A Landau-level droplet of 16 bosons at L = 19 with contact repulsion: bounds from smaller clusters

16 bosons in the plane are restricted to one Landau level, with orbitals of angular momentum 0, 1, 2, … and total angular momentum L = 19, which leaves 486 states. A pair of relative angular momentum m (even) has the energy V_m = 1 at m = 0 and 0 beyond. Bound the least interaction energy E.

After allowing for any numerical error, bounds are rounded outwards (lower ones down, upper ones up), the certificate's constant down, and the first term of each S(x) up. Gaps come from the printed numbers.

The energy is Σ V_m n_m, where n_m ≥ 0 is the mean number of pairs with that m, so conditions on the n_m bound it from below. The m of the 120 pairs sum to 16/2 times the part of L that isn't in the centre of mass, so Σ m n_m ≤ 16·19/2 = 152, a mean m ≤ 19/15. The optimum, on the convex hull of V_m, is n₀ = 44 and n₂ = 76, with V₀ = 1 and V₂ = 0, so E ≥ 44·1 + 76·0 → 44.00.

The guiding-centre structure factor at wave number √x is a mean square. Averaged over directions, that says S(x) = 8 exp(x/2) + Σ n_m L_m(x) ≥ 0, with Laguerre's L_m. With the first term rounded up, that optimum has S(2) ≈ 21.75 + 44·1.000 + 76·(−1.000) ≈ −10.3. Imposing it at 19 points up to x = 5 gives 47.07, at n₀ ≈ 47.08, n₂ = 69.85 and n₄ = 3.075 (rounded afterwards). The rounded certificate is V_m ≥ 0.7 − 0.2 m + 0.3 L_m(2) for m = 0, 2, …, 18, so E ≥ 120·0.7 − 0.2·152 − 0.3·21.75 ≥ 47.07.

Clusters give another bound. Let e_k(M) be the least energy of k particles with angular momentum M. Any k of the 16 have the same energy per pair as the whole, and a mean internal M ≤ 19(k − 1)/15, so the lower convex hull of e_k over all M ≤ 19 bounds that energy. Only M near the mean are listed, but the hull also takes in the others, bounded by diagonalization or by the hull for k − 1.
k = 3, mean M ≤ 38/15: for M = 0 to 7, e₃ ≥ 3, 3, 1.5, 0.75, 0.75, 0.75, 0, 0. The one internal state at M = 0 has 3 V₀. The one internal state at M = 3 has (3 V₀ + 9 V₂)/4. The hull rests on M = 0 and 3, so E ≥ (120/3)·[(7/45)·3 + (38/45)·0.75] ≥ 44.00.
k = 4, mean M ≤ 19/5: for M = 0 to 8, e₄ ≥ 6, 5.9999, 4, 3, 2, 1.9999, 1.3818, 1.3749, 0.6635. The hull rests on M = 0 and 4, so E ≥ (120/6)·[(1/20)·6 + (19/20)·2] ≥ 44.00.
k = 5, mean M ≤ 76/15: for M = 1 to 10, e₅ ≥ 9.9999, 7.5, 6.25, 5, 3.75, 3.7499, 3.547, 2.3764, 2.2579, 1.8005. The hull rests on M = 5 and 8, so E ≥ (120/10)·[(44/45)·3.75 + (1/45)·2.3764] ≥ 44.63.
k = 6, mean M ≤ 19/3: for M = 2 to 11, e₆ ≥ 12, 10.5, 9, 7.5, 6, 5.9999, 5.2123, 4.5863, 3.87, 3.8344. The hull rests on M = 6 and 10, so E ≥ (120/15)·[(11/12)·6 + (1/12)·3.87] ≥ 46.58.
k = 7, mean M ≤ 38/5: for M = 3 to 12, e₇ ≥ 15.75, 14, 12.25, 10.5, 8.75, 8.7499, 8.1539, 6.9697, 6.4215, 5.7553. The hull rests on M = 7 and 12, so E ≥ (120/21)·[(22/25)·8.75 + (3/25)·5.7553] ≥ 47.94.
k = 8, mean M ≤ 133/15: for M = 4 to 13, e₈ ≥ 20, 18, 16, 14, 12, 11.9999, 11.2385, 10.0995, 9.2296, 8.8555. The hull rests on M = 8 and 12, so E ≥ (120/28)·[(47/60)·12 + (13/60)·9.2296] ≥ 48.85.

From above, the best single configuration, in the orbitals 1¹⁵ 4¹ (exponents are occupations), has n₀, n₂, …, n₁₄ ≈ 57.19, 54.38, 8.44, 0, 0, 0, 0, 0 and, from all its unrounded n_m, E ≤ 57.19. Diagonalization gives 52.57, 59.91, 6.50, 1.02, 0.01, 3×10⁻⁵, 4×10⁻⁸, 0.00 and E ≤ 52.57.
bound | largest matrix | E ≥ | gap/52.57 | time
pairs | 1 | 44.00 | 16% | –
pairs and S(x) | 1 | 47.07 | 10% | 2 ms
k = 3 | 8 | 44.00 | 16% | 10 ms
k = 4 | 15 | 44.00 | 16% | 10 ms
k = 5 | 57 | 44.63 | 15% | 20 ms
k = 6 | 110 | 46.58 | 11% | 30 ms
k = 7 | 300 | 47.94 | 8.8% | 60 ms
k = 8 | 116 | 48.85 | 7.1% | 20 ms

For L = 16 to 21, the best of these methods, rerun at each L, put E in [56.00, 56.01], [52.00, 56.01], [50.24, 55.40], [48.85, 52.57], [47.47, 50.76], [46.08, 49.65].